Completing the square for HeH₄⁵⁺ as a centred trigonal pyramid

Nucleus 1 (charge 2) is at (0,0,0); nuclei 2–4 (charge 1) are at height z = 0, 2 from the z axis, at azimuths 0°, 120° and 240°; nucleus 5 (charge 1) is at (0,0,2). They are held fixed. An electron in ℝ³, at distances r₁, …, r₅ from them, has H = −½Δ − 2/r₁ − 1/r₂ − 1/r₃ − 1/r₄ − 1/r₅ in atomic units. We bound its ground energy E from below by an inequality that holds point by point.

Bounds are rounded outwards (lower ones down, upper ones up), and the proved floor on W also leaves a small margin. Gaps, and the percentages of them closed, come from the printed numbers.

For any real vector field F, ‖∇ψ + Fψ‖² ≥ 0 shows that E is at least the infimum of W = V + ½div F − ½|F|², V being H's potential. With unit vectors uᵢ pointing away from the nuclei, div uᵢ = 2/rᵢ. So F = 2u₁ + u₂ + u₃ + u₄ + u₅ cancels V exactly, but reaches |F| = 6 far away and proves only E ≥ −18.

The point group C₃v makes the sites within {2–4} equivalent. The distances are
site | to 1 | to 2 | to 3 | to 4 | to 5
1 | 0 | 2 | 2 | 2 | 2
2 | 2 | 0 | 3.46 | 3.46 | 2.83
5 | 2 | 2.83 | 2.83 | 2.83 | 0

Keep those cusps but let F = Σ fᵢuᵢ weaken with tᵢ = rᵢ/(rᵢ + 2). Then V + ½div F = Σ [(fᵢ − Zᵢ)/rᵢ + ½uᵢ·∇fᵢ], Zᵢ being the charges. Tuning the coefficients, and then searching among round ones nearby, gives
f₁ = 2 − 2t₁ + 2.2t₁² + 3.1t₁(t₂+t₃+t₄) + 2.3t₁t₅,
f₂ = 1 − 3.1t₂ − 4t₂² + 0.9t₂t₁ + 0.3t₂(t₃+t₄) + t₂t₅,
f₅ = 1 − 1.3t₅ + 0.3t₅² + 0.8t₅t₁ − 0.5t₅(t₂+t₃+t₄),
and the others by symmetry. Far away every t is 1, so Σ fᵢ = 13.8 + 3×(−3.6) + (−0.7) = 2.3 and W = −2.645. At some nearer points, in floating point, with W from the two rounded columns before it:
point | all tᵢ | all fᵢ | V + ½div F | ½F² | W
centroid | 0.17 0.50 0.50 0.50 0.44 | 2.68 −1.13 −1.13 −1.13 0.20 | −2.500 | 1.639 | −4.139
midway 1–2 | 0.33 0.33 0.57 0.57 0.53 | 3.50 −0.09 −1.44 −1.44 0.15 | −2.388 | 1.113 | −3.501
midway 1–5 | 0.33 0.53 0.53 0.53 0.33 | 3.47 −1.25 −1.25 −1.25 0.42 | −2.841 | 0.936 | −3.777
midway 2–5 | 0.41 0.41 0.59 0.59 0.41 | 3.98 −0.50 −1.55 −1.55 0.32 | −2.466 | 1.366 | −3.832
midway 2–3 | 0.33 0.46 0.46 0.60 0.53 | 3.56 −0.77 −0.77 −1.64 0.13 | −2.180 | 1.979 | −4.159
At a nucleus W stays finite, but can depend on the direction of approach: −4.17 at 1, −3.26 ± 0.83 at 2 and −4.10 ± 0.03 at 5. The lowest value that a search finds is −4.180, at the distances 0.71, 2.7, 1.8, 1.8, 1.8 from the nuclei. Points prove nothing between them, so interval arithmetic covers space, up to symmetry, with about 100000 boxes, and proves W ≥ −4.19 in all of them and beyond. Hence E ≥ −4.19.

W is concave in the coefficients, so tuning them is a convex problem. The proved floors below come from unrounded coefficients, tuned with a penalty on their size and a margin far away to spare boxes; the last column is the optimum without those, on sample points and uncertified. If ten million boxes give no proof, the penalty is raised, and the table counts only the last try. Gaps are measured from the top of −4.016 ≤ E ≤ −3.999, which 16 Sturmian shells give in 2.3 s.
terms in fᵢ | coefficients | E ≥ | gap/(−E) | boxes | time | optimum
tᵢ | 3 | −5.3 | 33% | 2000 | 0.6 s | −5.24
up to tᵢ² | 6 | −4.78 | 20% | 100000 | 0.8 s | −4.75
up to tᵢ⁴ | 12 | −4.2 | 5.0% | 1000000 | 2.8 s | −4.17
up to tᵢ², tᵢtⱼ | 13 | −4.098 | 2.5% | 600000 | 5.5 s | −4.091
up to tᵢ³, tᵢtⱼ | 16 | −4.084 | 2.1% | 700000 | 5.3 s | −4.077
up to tᵢ⁴, tᵢtⱼ, tᵢ²tⱼ, tᵢtⱼ² | 33 | −4.021 | 0.55% | 6000000 | 33 s | −4.017

From the optimum −4.75, two more powers of tᵢ close 77% of the gap, and the products tᵢtⱼ instead close 88%. Leaving out one product and its symmetric partners lowers the optimum −4.091 to −4.188 for t₁t₂ (2 apart), −4.157 for t₂t₃ (3.46 apart) and −4.116 for t₁t₅ (2 apart), but widens the fourth row's optimal gap by under a fifth for t₂t₅ (2.83 apart).